29 free fermions in a polyomino of 13 squares

· A B C ·
· D E F ·
· G H I J
K L M · ·

A to M are unit squares. Spinless fermions fill the lowest 29 levels λₙ of the continuum −∇² in their union, which has hard walls. Bound each level and the total energy. Which particle numbers close a shell?

Bounds, including those on the gaps between levels, are rounded outwards (lower ones down, upper ones up). Gaps and percentages come from the printed bounds.

With area 13, the Li–Yau bound on the sum is 2π×29²/13 ≥ 406.4. Cutting the region into rectangles, and freeing each side that isn't entirely wall, lowers every level. A rectangle's levels are π² times the sum of (half-waves/length)² along x and y:

piece | size | hard on | levels/π²
ABCDEFGHI | 3×3 | left, top | (1/6)² + (1/6)² = 1/18; (1/6)² + (1/2)² = 5/18; (1/2)² + (1/6)² = 5/18; (1/2)² + (1/2)² = 1/2; (1/6)² + (5/6)² = 13/18; (5/6)² + (1/6)² = 13/18; (1/2)² + (5/6)² = 17/18; (5/6)² + (1/2)² = 17/18; (1/6)² + (7/6)² = 25/18; (5/6)² + (5/6)² = 25/18; (7/6)² + (1/6)² = 25/18; (1/2)² + (7/6)² = 29/18; (7/6)² + (1/2)² = 29/18; (5/6)² + (7/6)² = 37/18; (7/6)² + (5/6)² = 37/18; (1/6)² + (3/2)² = 41/18; (3/2)² + (1/6)² = 41/18; (1/2)² + (3/2)² = 5/2; (3/2)² + (1/2)² = 5/2; (7/6)² + (7/6)² = 49/18; (5/6)² + (3/2)² = 53/18; (3/2)² + (5/6)² = 53/18; too high: (1/6)² + (11/6)² = 61/18
J | 1×1 | right, bottom, top | (1/2)² + 1 = 5/4; too high: (3/2)² + 1 = 13/4
KLM | 3×1 | left, right, bottom | (1/3)² + (1/2)² = 13/36; (2/3)² + (1/2)² = 25/36; 1 + (1/2)² = 5/4; (4/3)² + (1/2)² = 73/36; (1/3)² + (3/2)² = 85/36; (2/3)² + (3/2)² = 97/36; too high: (5/3)² + (1/2)² = 109/36

Hard partitions raise every level:

piece | size | levels/π²
ABCDEFGHI | 3×3 | (1/3)² + (1/3)² = 2/9; (1/3)² + (2/3)² = 5/9; (2/3)² + (1/3)² = 5/9; (2/3)² + (2/3)² = 8/9; (1/3)² + 1 = 10/9; 1 + (1/3)² = 10/9; (2/3)² + 1 = 13/9; 1 + (2/3)² = 13/9; (1/3)² + (4/3)² = 17/9; (4/3)² + (1/3)² = 17/9; 1 + 1 = 2; (2/3)² + (4/3)² = 20/9; (4/3)² + (2/3)² = 20/9; 1 + (4/3)² = 25/9; (4/3)² + 1 = 25/9; (1/3)² + (5/3)² = 26/9; (5/3)² + (1/3)² = 26/9; (2/3)² + (5/3)² = 29/9; (5/3)² + (2/3)² = 29/9; (4/3)² + (4/3)² = 32/9; 1 + (5/3)² = 34/9; (5/3)² + 1 = 34/9; (1/3)² + 2² = 37/9; 2² + (1/3)² = 37/9; too high: (2/3)² + 2² = 40/9
J | 1×1 | 1 + 1 = 2; too high: 1 + 2² = 5
KLM | 3×1 | (1/3)² + 1 = 10/9; (2/3)² + 1 = 13/9; 1 + 1 = 2; (4/3)² + 1 = 25/9; (5/3)² + 1 = 34/9; (1/3)² + 2² = 37/9; too high: (2/3)² + 2² = 40/9

Crouzeix–Raviart levels μₙ on triangles of diameter at most h give 1/λₙ ≤ 1/μₙ + (0.1893h)² (Liu). This proves λ₃₂ ≥ 39.3, which lets the Lehmann–Goerisch method turn 31 piecewise polynomial Ritz functions into lower bounds. Level by level, there are four lower bounds and two upper ones:

n | ≥ cut | ≥ enclosing 5×4 box | ≥ Liu | ≥ Lehmann | ≤ Ritz | ≤ partitioned
1 | 0.54 | 1.01 | 1.91 | 1.9197 | 1.9198 | 2.20
2 | 2.74 | 2.19 | 3.99 | 4.0105 | 4.0106 | 5.49
3 | 2.74 | 2.86 | 5.21 | 5.2393 | 5.2395 | 5.49
4 | 3.56 | 4.04 | 6.56 | 6.5844 | 6.5845 | 8.78
5 | 4.93 | 4.16 | 8.44 | 8.4810 | 8.4811 | 10.97
6 | 6.85 | 5.94 | 9.60 | 9.6779 | 9.6780 | 10.97
7 | 7.12 | 6.02 | 10.46 | 10.5251 | 10.5252 | 10.97
8 | 7.12 | 6.93 | 11.81 | 11.8845 | 11.8846 | 14.26
9 | 9.32 | 7.13 | 12.62 | 12.6993 | 12.6994 | 14.26
10 | 9.32 | 8.78 | 13.24 | 13.3285 | 13.3287 | 14.26
11 | 12.33 | 9.10 | 15.35 | 15.4506 | 15.4507 | 18.65
12 | 12.33 | 10.26 | 16.30 | 16.4073 | 16.4074 | 18.65
13 | 13.70 | 10.48 | 17.10 | 17.2473 | 17.2474 | 19.74
14 | 13.70 | 11.44 | 18.41 | 18.5798 | 18.5799 | 19.74
15 | 13.70 | 11.86 | 19.60 | 19.7392 | 19.7393 | 19.74
16 | 15.90 | 12.33 | 20.37 | 20.5660 | 20.5661 | 21.94
17 | 15.90 | 13.42 | 21.00 | 21.1899 | 21.1900 | 21.94
18 | 20.01 | 14.82 | 23.51 | 23.8017 | 23.8019 | 27.42
19 | 20.28 | 15.42 | 24.20 | 24.4588 | 24.4589 | 27.42
20 | 20.28 | 15.81 | 25.05 | 25.2909 | 25.2912 | 27.42
21 | 22.48 | 16.18 | 25.75 | 26.0141 | 26.0144 | 28.52
22 | 22.48 | 16.67 | 27.56 | 27.9253 | 27.9257 | 28.52
23 | 23.30 | 17.00 | 28.79 | 29.1846 | 29.1851 | 31.81
24 | 24.67 | 18.97 | 29.63 | 30.0162 | 30.0168 | 31.81
25 | 24.67 | 19.73 | 31.03 | 31.4083 | 31.4095 | 35.10
26 | 26.59 | 19.76 | 32.04 | 32.5108 | 32.5118 | 37.29
27 | 26.86 | 19.96 | 32.82 | 33.2701 | 33.2719 | 37.29
28 | 29.06 | 21.73 | 33.72 | 34.2055 | 34.2077 | 37.29
29 | 29.06 | 21.81 | 35.66 | 36.1660 | 36.1720 | 40.58

Below, bracketing sums the cut and partitioned columns, and the finer Liu row and the last row sum theirs. The other rows are separate runs. Rows with a polynomial degree use Lehmann–Goerisch and Ritz, on meshes that are plain or graded towards the re-entrant corners. Liu's totals are compared with the last upper bound.

method | size | total ≥ | total ≤ | gap/upper | time
bracketing | 3 and 3 pieces | 441 | 629 | 30% | –
Liu, h = 0.35 | 588 edges | 487.9 | – | 14% | 80 ms
Liu, h = 0.088 | 9840 edges | 561.7 | – | 1.1% | 1.6 s
degree 2 | 173 functions | no bound, as Ritz value 31 is 41.09 | 599.1 | – | 10 ms
degree 3 | 415 functions | 550 | 570 | 3.5% | 40 ms
degree 3, graded | 721 functions | 556 | 570 | 2.5% | 80 ms
degree 5, graded | 2951 functions | 567.782 | 567.800 | 0.0032% | 0.3 s

With λ₃₀ ≥ 37.0614, the lower bounds' mean spacing is 1.21. The widest proved gaps follow 17 particles (at least 2.61, or 2.2 spacings), ten particles (at least 2.12, or 1.8 spacings) and one particle (at least 2.09, or 1.7 spacings). Even the narrowest, after 16 particles, is at least 0.62, so all 29 levels are simple.